Stark shift of 3,5-difluorotoluene at 40 kV/cm

Treat 3,5-difluorotoluene (SMILES Cc1cc(F)cc(F)c1) as a rigid rotor with principal axes a, b and c, ignoring nuclear spin. Its calculated dipole (B3LYP/def2-SVPD) is 0.16 D along the a axis, 2.03 D along the b axis and 0.03 D along the c axis. With no angular momentum about the field, a state is a function of the field's direction n = (x, y, z) in the frame (a, b, c). In GHz, with its rounded rotational constants, a coupling of 0.5034 per D·kV/cm and L = −i n×∇ on the unit sphere,

H = 1.755 L_x² + 1.735 L_y² + 0.8771 L_z² − 3.2x − 40.9y − 0.6z.

Bound its lowest eigenvalue E, and how well 40 kV/cm orients the dipole. All claims are about this model, not about experiment.

Bounds, including derived ones and any figure marked "at least", are rounded outwards (lower ones down, upper ones up), and the field term's minimum is rounded down. Gaps and percentages come from the printed bounds.

The field term alone gives E ≥ −41.0294. To use the kinetic energy, take Barta's bound E ≥ min Hψ/ψ with ψ = exp(k·n). The linear part of this local energy is (2.6121k_x − 3.2)x + (2.6321k_y − 40.9)y + (3.49k_z − 0.6)z, and the rest is −1.755(n×k)_x² − 1.735(n×k)_y² − 0.8771(n×k)_z². Cancelling the linear part, with k ≈ (1.23, 15.5, 0.172), proves E ≥ −427, worse than before. The better choice k = (0.3, 3.2, 0.044) has

Hψ/ψ ≈ −2.416x − 32.477y − 0.446z − 8.985x² + 1.684xy + 0.046xz − 0.082y² + 0.494yz − 18.127z².

Add 18.14(x² + y² + z² − 1), which is zero, and complete the squares:

9.155(x + 0.09197y + 0.002502z − 0.132)² + 17.98(y + 0.01363z − 0.897)² + 0.009254(z − 0.04807)² − 32.765.

Done in exact fractions, this gives E ≥ −32.77.

From above, k = (0.3, 4, 0.05) has |⟨n⟩| = coth 2|k| − 1/(2|k|) = 0.8753600, with |k| = 4.011546, and energy (0.8753600/4.011546)(1.30605·0.3² + 1.31605·4² + 1.745·0.05² − 3.2·0.3 − 40.9·4 − 0.6·0.05). Hence E ≤ −31.293.

For a convergent ladder, keep the spherical harmonics up to J, and within the rest replace the field term by its minimum, about −41.0294. That lowers H and leaves only shell J + 1 coupled; higher shells lie above 0.8771(J + 2)(J + 3) − 41.0294. At J = 0 the coupled levels solve E = −3.2²/[3(−38.42 − E)] − 40.9²/[3(−38.40 − E)] − 0.6²/[3(−37.54 − E)], and the bound is the least of all these.

J | lower | Ritz (upper) | gap/|E| | time
0 | −50 | 0 | 159% | 5 ms
1 | −46 | −22 | 76% | 5 ms
2 | −40 | −28 | 38% | 6 ms
3 | −34.1 | −30.8 | 11% | 6 ms
4 | −31.59 | −31.30 | 0.92% | 8 ms
5 | −31.401 | −31.381 | 0.064% | 9 ms
6 | −31.3900 | −31.3889 | 0.0035% | 10 ms
7 | −31.389479 | −31.389434 | 0.00014% | 10 ms
8 | −31.389463 | −31.389460 | 9.6×10⁻⁶% | 20 ms

So the exponentials miss E by 4.4% from below and 0.31% from above, and the ladder passes them at J = 4 and J = 4. Second-order perturbation theory, −(3.2²/2.6121 + 40.9²/2.6321 + 0.6²/3.49)/3 = −213, is too low by at least 180. Harmonic libration about the field, with quanta 8.485 and 12.00, gives half their sum less 41.0294, or −30.79, too high by at least 0.59. Taken alone, the dipole along a gives [−1.0285, −1.0284], the dipole along b gives [−31.277, −31.276] and the dipole along c gives [−0.034140, −0.034139]; their sum is too low by at least 0.94.

E is concave in the field, and its slope against the relative field is −√(3.2² + 40.9² + 0.6²)⟨cos⟩, for the angle between dipole and field. At 39.6 and 40.4 kV/cm it is at least −31.03064 and −31.74855, against at most −31.38946 midway. So (−31.03064 + 31.38946)/0.01 ≤ √(3.2² + 40.9² + 0.6²)⟨cos⟩ ≤ (−31.38946 + 31.74855)/0.01, and for 3,5-difluorotoluene ⟨cos⟩ lies in [0.87454, 0.87521]. The last Ritz state has ⟨n⟩ = (0.068, 0.872, 0.012), uncertified, for a dipole along (0.078, 0.997, 0.015). The next eigenvalue of this H, 2.6121 above E without a field, lies in [−22.25472, −22.25468] by the last row's matrices, which is 9.13474 to 9.13479 above it.

Gaps and ratios use the printed bounds unless stated. Intermediate decimals and uncertified values are each rounded from full precision. The comparisons with E use the table's best bounds, which are tighter than the worked exponentials'.